The transverse-field Ising model on an 8-site fragment of the triangular lattice, at Γ = 4

With Pauli matrices on 8 sites, H = C − Γ Σ Xᵢ and C = Σ J ZᵢZⱼ over 11 bonds:
J = 2 on 4–6, 5–6, 6–7
J = 1 on 1–3, 2–4
J = −1 on 2–3, 2–5, 3–5, 4–5, 5–7, 7–8
Bound the lowest energy E₀.

Bounds are rounded outwards (lower ones down, upper ones up), and the values g(b) are rounded down before they are summed. Errors come from the printed bounds.

C is least, −12, in 2 configurations, such as {1,6} down, which frustrates 2–4. So −12 − 8×4 = −44 ≤ E₀ ≤ −32, the energy with every X = 1. Give each site half of its bonds' energy, of size at most ½Σ|J|. Xᵢ anticommutes with that, so E₀ ≥ −2×√(4² + 0.5²) − 2×√(4² + 1.5²) − 2×√(4² + 2²) − 2×√(4² + 3²) ≥ −35.551.

No off-diagonal element is positive, so E₀ ≥ min Hψ/ψ over configurations, for any ψ > 0 (Barta). Take ψ = r^(C/2) with r = 0.88. If flipping site i raises C by 2bᵢ, then Hψ/ψ = Σ g(bᵢ) with g(b) = −b/2 − 4×0.88ᵇ, which is at least −4.858 at b = 6, −4.399 at 4, −4.226 at 3, −4.098 at 2, −4.02 at 1, −4 at 0, −4.046 at −1, −4.166 at −2, −4.37 at −3, −4.671 at −4, −5.614 at −6. The worst configuration at each value of C:
C | configurations | down spins of the worst | Hψ/ψ
−12 | 2 | {1,6} | 2g(6) + g(4) + g(3) + g(2) + 3g(1) ≥ −34.499
−10 | 8 | {6} | 2g(6) + g(4) + g(2) + 3g(1) + g(−1) ≥ −34.319
−8 | 14 | {2,6} | g(6) + 3g(4) + g(1) + 3g(−1) ≥ −34.213
−6 | 16 | {1,3,6} | g(6) + 2g(4) + g(2) + g(1) + 2g(−1) + g(−3) ≥ −34.236
−4 | 20 | {2,4,5,7} | g(6) + g(4) + 2g(2) + 3g(−1) + g(−3) ≥ −33.961
−2 | 32 | {1,2,4,6} | g(4) + 2g(2) + 3g(1) + g(−3) + g(−4) ≥ −33.696
0 | 44 | {1} | g(3) + g(2) + 3g(1) + g(0) + g(−2) + g(−6) ≥ −34.164
2 | 48 | {2…7} | g(3) + g(2) + 2g(1) + g(−1) + 2g(−2) + g(−6) ≥ −34.356
4 | 42 | {1…7} | g(2) + 2g(1) + 2g(−1) + 2g(−2) + g(−6) ≥ −34.176
6 | 24 | {1,3} | g(1) + 2g(0) + 2g(−1) + g(−2) + g(−3) + g(−6) ≥ −34.262
8 | 6 | {2,4,5,6,7} | g(0) + 3g(−1) + 2g(−2) + g(−3) + g(−6) ≥ −34.454
So Barta's bound is E₀ ≥ −34.499.

The eigenvector certifies −33.45639 ≤ E₀ ≤ −33.45638. It has mean X ≈ 0.95, and weight ≈ 0.037 on the 2 minima of C. Optimized Barta and Rayleigh bounds, with sizes counted after symmetry, and errors from that upper end relative to the 1.45638 that it gains below −32:
  log ψ ∝ C (1 parameter): −34.481 (70%) and −33.436 (1.4%)
  a weight per bond (11 parameters): −34.114 (45%) and −33.443 (0.92%)
  + ZᵢZⱼ at distance 2 (21 parameters): −33.639 (13%) and −33.45578 (0.041%)
  + all ZᵢZⱼ (28 parameters): −33.581 (8.6%) and −33.45594 (0.030%)
  + any function of each bᵢ (37 parameters): −33.481 (1.7%) and −33.45637 (<0.01%)
Minimizing ⟨H⟩ subject only to ⟨O†O⟩ ≥ 0 needs no enumeration. It gives −33.527 (4.8%; 92 moments) with O spanned by 1 and single Paulis, −33.527 (4.8%; 185 moments) with bond ZZ too and −33.45656 (0.012%; 974 moments, 0.5 s) with all bond strings.

The two simple lower bounds at other fields, each retuned, with wC shared out among the sites and the rest bounded by C's minimum:
Γ | w | anticommutation ≥ | r | Barta ≥ | E₀ ≤
0.25 | 0.25 | −13.16 | 0.534 | −12.55 | −12.13
1 | 0.9 | −16.63 | 0.69 | −15.32 | −14.04
3 | 1 | −28.49 | 0.845 | −27.28 | −26.03
10 | 1 | −81.53 | 0.9502 | −80.99 | −80.53